Quantum Max Cut on a bipartite graph with 8 vertices and 12 edges

On 8 qubits, hᵢⱼ = (1 − SWAPᵢⱼ)/2 projects on a singlet. Bound the top eigenvalue λ of Σ hᵢⱼ over the 12 edges 1–2, 1–4, 2–3, 2–5, 2–7, 3–4, 4–5, 4–7, 5–6, 5–8, 6–7, 7–8.

Bounds are rounded outwards (lower ones down, upper ones up). Percentages come from the printed bounds, and the share of λ that the matching achieves is rounded down.

Any state's score bounds λ from below. A maximum cut, {1,3,5,7} | {2,4,6,8}, takes every edge, and scores 12/2 as a product state. Singlets on the matching 1–4, 2–3, 5–8, 6–7 leave 1/4 on the other edges, and score 4 + 8/4 = 6.

From above, a star of d edges has Σh ≤ (d+1)/2, so the positive parts of 2⟨h⟩ − 1 form a fractional matching. Its dual, yᵢ + yⱼ ≥ 1 with y = 1 on {2,4,6,8} (0 elsewhere), gives λ ≤ (12 + 4)/2 = 8.

Squares of Hermitian operators are nonnegative, and expand by h² = h and {hᵢⱼ, hᵢₖ} = (hᵢⱼ + hᵢₖ − hⱼₖ)/2. Images are under the 32 symmetries generated by (6 8), (5 7), (2 4), (1 3) and (1 6)(2 5)(3 8)(4 7).
  (4 − 2(h₁₂ + h₂₃) − (h₂₅ + h₂₇))² = 16 − 8(h₁₂ + h₂₃) − 4.5(h₂₅ + h₂₇) − 2h₁₃ − (h₁₅ + h₁₇ + h₃₅ + h₃₇) − 0.5h₅₇, weight 5, 4 images
  (9 − 5(h₁₂ + h₂₃) − 2(h₂₅ + h₂₇))² = 81 − 42.5(h₁₂ + h₂₃) − 20(h₂₅ + h₂₇) − 12.5h₁₃ − 5(h₁₅ + h₁₇ + h₃₅ + h₃₇) − 2h₅₇, weight 2, 4 images
The weighted sum is ≥ 0, with constant 4×5×16 + 4×2×81 = 968. Dropping non-edges, each coefficient of −h should reach 125:
  8 edges like 1–2: 5×8 + 2×42.5 = 125
  2–5, 2–7, 4–5, 4–7: 2×5×4.5 + 2×2×20 = 125
So λ ≤ 968/125 = 7.744.

Diagonalization certifies 7.64575 ≤ λ ≤ 7.64576. Measured from the lower end, the stars are 4.6% off and these squares 1.3%. At level k of a hierarchy, a semidefinite program finds the best sum of squares of degree-k polynomials in Paulis or swaps:
  Pauli level 1 (6 moments): λ ≤ 12.0001, 57% off
  swap level 1 (29 moments): λ ≤ 7.6582, 0.16% off
  Pauli level 2 (29 moments): λ ≤ 7.6498, 0.053% off
  swap level 1 plus products of two edges (48 moments): λ ≤ 7.64576, <0.001% off

Uncertified ⟨h⟩ at swap level 1 (in brackets, the top eigenstate), for one edge of each symmetry class: 0.69 (0.69) on 1–2, 0.53 (0.54) on 2–5.

Total spin 4 scores 0. For each lower total spin S, the top eigenvalue, and its bound from swap level 1 with ⟨hS²⟩ = S(S+1)⟨h⟩ imposed:
  S = 3, irrep [7,1], dimension 8 − 1 = 7: x/2 ≈ 3.414, where x² − 8x + 8 = 0; bound 3.415
  S = 2, irrep [6,2], dimension 28 − 8 = 20: x/2 ≈ 5.791, where x² − 14x + 28 = 0; bound 5.808
  S = 1, irrep [5,3], dimension 56 − 28 = 28: x/2 ≈ 7.137, where x⁴ − 36x³ + 456x² − 2376x + 4192 = 0; bound 7.156
  S = 0, irrep [4,4], dimension 70 − 56 = 14: x/2 ≈ 7.646, where x² − 20x + 72 = 0; bound 7.659
Only S = 0 has a bound reaching λ.

By the printed squares alone, the matching achieves 6/7.744 ≥ 77.4% of λ.